Two spinless fermions in a row of four wells, in one dimension

Two spinless fermions (ħ = m = 1) move in the continuum on the whole line, in the potential v(x) = −2.5/cosh²(x + 4.5) − 2/cosh²(x + 1.5) − 3/cosh²(x − 1.5) − 2/cosh²(x − 4.5). They have the softened dipolar repulsion w(r) = 2/(r² + 1)^(3/2). E is the lowest level, and E′ the second level.

Bounds, including those on v and orbital energies, are rounded outwards (lower ones down, upper ones up). Gaps come from the printed numbers.

Cutting the line at ±10 with Neumann conditions can only lower E, and v ≥ −0.001 outside. With one or two particles out there, their repulsion dropped and the rest bounded as below, the energy is at least −2.081 − 0.001 = −2.082 or −2 × 0.001 = −0.002. So a lower bound for |x| < 10 holds on the whole line, up to −2.082.

Inside the cuts, orbitals 1 to 4 have energies of at least −2.0807, −1.6576, −1.3365, −1.2816. Dropping w gives E ≥ −2.0807 − 1.6576 = −3.7383.

A preliminary trial state gives E ≤ −3.72. Bazley's inequality w ≥ P[P(w + c)⁻¹P]⁻¹P − c holds for any projection P and shift c > 0. If P keeps the orbital products with energy under the cutoff −3.72 + c, all others stay at or above −3.72, and a finite matrix gives the bound. For the orbitals (1,2) alone, ⟨w⟩ ≈ 0.014 − 0.001 ≈ 0.013 would become 1/3.202 − 0.3 ≈ 0.012 at c = 0.3. The cutoff −3.42 keeps one state and gives −3.726. The final trial state's main configurations in the first eight orbitals have these uncertified weights.
orbitals | energy | in that matrix's lowest state | in the final trial state
(1,2) | −2.0807 − 1.6576 = −3.7383 | 1.0000 | 0.9987
(1,3) | −2.0807 − 1.3365 = −3.4172 | left out | 0.0011
all others | – | under 0.0005 | 0.0002

Rayleigh–Ritz with walls at ±10 gives upper bounds, and gaps are relative to w's effect, 0.0126.
c | cutoff | Neumann states | lower | upper | gap | time
0.3 | −3.42 | 1 | −3.72595 | −3.72499 | 7.6% | 20 ms
0.7 | −3.02 | 3 | −3.72578 | −3.72557 | 1.7% | 30 ms
1.5 | −2.22 | 9 | −3.725712 | −3.725630 | 0.65% | 40 ms
3 | −0.72 | 40 | −3.725696 | −3.725685 | 0.087% | 30 ms
So −3.725696 ≤ E ≤ −3.725685. Removing one particle leaves one particle in [−2.08065, −2.08064], costing 1.645035 to 1.645056.

The same method encloses the other states.
state | bound without w (inside the cuts) | main orbitals and weight | lower | upper | minus E
second level | −3.4172 | (1,3), 96% | −3.312573 | −3.312556 | [0.413112, 0.413140]
third level | −3.3623 | (1,4), 97% | −3.259482 | −3.259467 | [0.466203, 0.466229]

Other repulsions give:
w | E | E′ − E
0.2/(r² + 1)^(3/2) | [−3.73690, −3.73689] | [0.33195, 0.33197]
0.5/(r² + 1)^(3/2) | [−3.73497, −3.73496] | [0.34736, 0.34738]
1/(r² + 1)^(3/2) | [−3.73181, −3.73180] | [0.37104, 0.37107]
3/(r² + 1)^(3/2) | [−3.71977, −3.71976] | [0.45041, 0.45043]